Resonant atoms and molecules on the triangular tube at filling 1

Each site of the infinite triangular tube (three legs, joined by a triangle of rungs at every step) holds any number of atoms a and molecules b, with n = n_a + 2n_b. A site has 2 leg bonds and 2 rung bonds.
H = −Σ_leg K_ij − ¼ Σ_rung K_ij + Σ u_i, with K_ij = a_i†a_j + ½b_i†b_j + h.c. and u = 5n(n − 1) + 5n_b − (5/4)(b†a² + h.c.).
Bound e, the lowest energy per site at mean density ⟨n⟩ = 1.

Bounds and percentage ranges are rounded outwards (lower ends down, upper ends up), and the tail's coefficients down. Gaps and other percentages come from the printed numbers.

Anderson's bound writes H as a sum of overlapping cluster Hamiltonians h, each at least its lowest level. A chemical potential handles the density: replacing u by v = u − 0.4n shifts e by −0.4. Each h conserves N = Σ n, so small N can be diagonalized (levels at or near the minimum are rounded down, to certified floors). For the tail of large N, h is bounded by a sum of one-site floors, since ±K_ij ≤ n_i + n_j, and b†a² + h.c. ≤ 4n_b + ¼n_a(n_a − 1) gives u ≥ −(75/16)n + (75/16)n².
A leg bond has h = −K₁₂ + 0.4(v₁ + v₂). On |b, 0⟩, |a, a⟩, |a², 0⟩ (symmetrized) it is [5.18, 0, −½√2; 0, −0.32, −2; −½√2, −2, 3.68]. For N = 0…2 the lowest levels are 0, −1.1601, −1.1602. For whole n the floor is 1.875n² − 3.035n ≥ 3n − 4.57 on each end, so h ≥ 3N − 9.14, which is at least −0.14 from N = 3 on.
A rung bond has 1/4 times the h of a leg bond.
So e ≥ 0.4 − 1.1602 − 0.2901 ≥ −1.051.

For the star of bonds around a site, let h be 0.69u − 2.64n at the centre, plus the mean of 0.28u − 0.88n − K over its 2 leg neighbours, plus the mean of 0.03u − 0.07n − 0.25K over its 2 rung neighbours. For N = 0…8 the lowest levels are 0, −2.858, −3.604, −4.066, −4.155, −4.2034, −4.163, −4.067, −3.896, and none is below −3.663 from there to N = 14. For whole n the floor is 3.2343n² − 7.1244n ≥ 0.6n − 4.4901 on the centre, 0.65625n² − 1.59625n ≥ 0.6n − 1.7675 on each of 2 tips and 0.070312n² − 0.23032n ≥ 0.6n − 2.4507 on each of 2 tips, so h ≥ 0.6N − 12.9265, which is at least −3.9265 from N = 15 on. The stars add up to H with u replaced by u − 3.59n, so e ≥ 3.59 − 4.2034 ≥ −0.614.

Trial states bound e from above. The best Gutzwiller product of one-site states that was found has probabilities P(0), P(1), … ≈ 0.096, 0.810, 0.093, 0.001, <0.001, … with |⟨a⟩| = 0.68 and |⟨b⟩| = 0.02. From its unrounded amplitudes, on-site energy 0.936 and hopping −1.166 give e ≤ −0.230. Products of clusters of 2 sites, holding 1/2 of the leg bonds, give −0.308. A pair gas starts from n = 1 everywhere, each site in its lowest state, with energy 0. Exciting a bond to the normalized first-order correction to its two sites costs Δ = 705/73, with matrix element τ = 1.986 and 0.4966 on leg and rung bonds. Let ψ be the square root of a distribution that excites disjoint bonds with weight y² each, y = 0.18 and 0.045. As ψ ≥ 0 and no off-diagonal element of H is positive, other hops can be dropped, and a bond that is excited with probability w adds at most w(Δ − 2τ/y). The monomer–dimer recursion gives w ≥ 0.02935 and 0.001783. With 1 and 1 bonds per site that adds at most −0.386, so e ≤ −0.386. Matrix-product states of bond dimension 2, 4, 8 and 12 give −0.290, −0.360, −0.425 and −0.440.

In the table, a cluster's bonds first have equal weights within a class, each with its share of its ends. Then each u, n and bond gets its own weight. The chemical potential is optimized for every entry. Sectors up to the listed N (lower for a row's smaller clusters) are certified one by one, on symmetric states, which hold the lowest level by Perron–Frobenius. A star's rim is the bonds among its tips. Gaps from the reweighted bounds to −0.440 are relative to T = 1.03, the size of the hopping energy in the matrix-product state.
clusters | sites | N ≤ | states in the largest sector | e ≥ (equal) | e ≥ (reweighted) | gap | seconds
bonds | 2, 2 | 18 | 195 | −1.051 | −1.051 | 59% | 0.5
pairs of adjacent bonds of one class | 3, 3 | 6 | 66 | −0.814 | −0.777 | 33% | 0.2
triangles + leg bonds | 3, 2 | 6 | 27 | −0.995 | −0.995 | 54% | 0.1
4-rings | 4 | 8 | 282 | −0.800 | −0.800 | 35% | 0.1
stars | 5 | 14 | 20831 | −0.657 | −0.614 | 17% | 12
stars with their rims | 5 | 14 | 20831 | −0.688 | −0.614 | 17% | 10
sections 2 sites long | 6 | 11 | 4832 | −0.765 | −0.765 | 32% | 0.5

Once averaged over the lattice's symmetries, a state has the same ⟨n⟩, ⟨u⟩ and ⟨K⟩ throughout each class, and reweighting exploits that. The optimum of the equally weighted stars has these uncertified averages:
part | averages | its best share of the class's u or K
α: 1 site of degree 4 | ⟨n⟩ = 1.00, ⟨u⟩ = 0.82 | 0.68
β: 2 sites of degree 1 | ⟨n⟩ = 1.00, ⟨u⟩ = 0.59 | 0.29
γ: 2 sites of degree 1 | ⟨n⟩ = 1.00, ⟨u⟩ = 0.22 | 0.03
2 leg bonds α–β | ⟨K⟩ = 1.16 | 1.00
2 rung bonds α–γ | ⟨K⟩ = 0.66 | 1.00
After reweighting, ⟨u⟩ = 0.72 on sites, ⟨K⟩ = 1.13 on leg bonds and ⟨K⟩ = 0.81 on rung bonds. Leaving the weights of n or of u unoptimized gives −0.633 or −0.656. With all weights free, also making equivalent sites agree on every P(n) up to n = 4 gives −0.613. At the reweighted optimum (−0.614) the 5-site cluster has N = 5, and P(n) ≈ 0.074, 0.853, 0.072, 0.001, <0.001, … on a site of degree 4, against 0.060, 0.880, 0.059, 0.001, <0.001, … in the matrix-product state. Thus −0.613 ≤ e ≤ −0.440, and the Gutzwiller bound is too high by 20% to 38% of T.

With the hopping scaled by s, using reweighted sections 2 sites long:
s | e ≥ | Gutzwiller e ≤
1/4 | −0.053 | 0.000
1/2 | −0.205 | 0.000
3/4 | −0.447 | −0.018
5/4 | −1.146 | −0.572
3/2 | −1.577 | −0.985
2 | −2.547 | −1.928
As e is concave in s, the true hopping energy at s = 1 is at least (−2.547 + 0.44)/1 = −2.107 and at most (−0.44 + 0.053)/0.75 = −0.516.